Five particles with a Yukawa potential: the lowest level of each permutation symmetry

Five particles of equal mass move in the three-dimensional continuum at zero total momentum, with H = Σpᵢ²/2m + Σv(rᵢⱼ) over 10 pairs and v(r) = −exp(−0.05r)/r. Units are ħ = m = 1. Functions of their positions are sorted by Young diagrams, from the symmetric [5] to the antisymmetric [1,1,1,1,1]. Bound the bottom E of the spectrum for each diagram. Which orderings follow?

Bounds and ranges are rounded outwards (lower ends down, upper ends up). Gaps come from the printed numbers.

Pairs. At zero total momentum H is the sum over pairs of ap² + v with a = 2/5 (Hall–Post), so an even pair is above that operator's lowest even level, and an odd pair above its lowest odd one (0 if there is none). These are at least −0.5765 and −0.1110. On average, even pairs outnumber odd ones by the diagram's content, Σ(column − row).
Stars. H is also half the sum, over each choice of a central particle, of the others moving independently around it in ap² + v with a = 1/4 (Lévy-Leblond). They must fill its levels as if each column of the diagram were one kind of fermion. Let Fₙ be the sum of the lowest n states; labels such as 1p count the levels within a partial wave. A column of length n then contributes [(5 − n)Fₙ + nFₙ₋₁]/2. The lowest states are at or above −0.9510 (1s), −0.2036 (2s) and −0.2030 (1p ×3).
diagram | content | even, odd pairs | pairs: E ≥
[5] | 10 | 10, 0 | −5.765
[4,1] | 5 | 7.5, 2.5 | −4.602
[3,2] | 2 | 6, 4 | −3.903
[3,1,1] | 0 | 5, 5 | −3.438
[2,2,1] | −2 | 4, 6 | −2.972
[2,1,1,1] | −5 | 2.5, 7.5 | −2.274
[1,1,1,1,1] | −10 | 0, 10 | −1.110
Stars beat pairs for none of these; for [1,1,1,1,1] they give 2.5 F₄ ≥ −3.902.

Upper bounds come from one determinant for each column, a product that has exactly that symmetry because the columns fill nested sets of oscillator orbitals, the lowest being exp(−r²/2s), filled in the order x, y, z, xx, xy, xz, yy, …. With Q quanta, their internal kinetic energy is (Q + 6)/2s, and their potential energy is a sum of Talmi integrals Iₖ, the means of v in the densities r²ᵏ exp(−r²/2s). As v is concave in r², any tangent α + λr² lies above it, and that solvable problem bounds E from the same side (envelope theory). The gap to the best lower bound is relative to the size of the lower bound.
diagram | Q | ⟨V⟩ | s | E ≤ | envelope: E ≤ | gap
[5] | 0 | 10I₀ | 0.567 | −4.819 | −2.299 | 16%
[4,1] | 1 | (15/2)I₀ + (5/2)I₁ | 0.921 | −3.341 | −1.570 | 27%
[3,2] | 2 | (23/4)I₀ + (7/2)I₁ + (3/4)I₂ | 1.41 | −2.389 | −1.100 | 39%
[3,1,1] | 2 | 5I₀ + 5I₁ | 1.46 | −2.290 | −1.100 | 33%
[2,2,1] | 3 | (7/2)I₀ + (11/2)I₁ + I₂ | 2.18 | −1.631 | −0.782 | 45%
[2,1,1,1] | 3 | (5/2)I₀ + (15/2)I₁ | 2.3 | −1.525 | −0.782 | 33%
[1,1,1,1,1] | 5 | (81/8)I₁ − (11/4)I₂ + (21/8)I₃ | 4.72 | −0.770 | −0.396 | 31%

What follows. The bounds order 15 of the 21 pairs of diagrams, through chains of these steps: [5] is below [4,1], [3,2] and [3,1,1]; [4,1] is below [2,2,1] and [2,1,1,1]; [3,2] and [3,1,1] are below [2,1,1,1]; [2,2,1] and [2,1,1,1] are below [1,1,1,1,1]. The step from [5] to [4,1] costs between 0.2 and 2.5.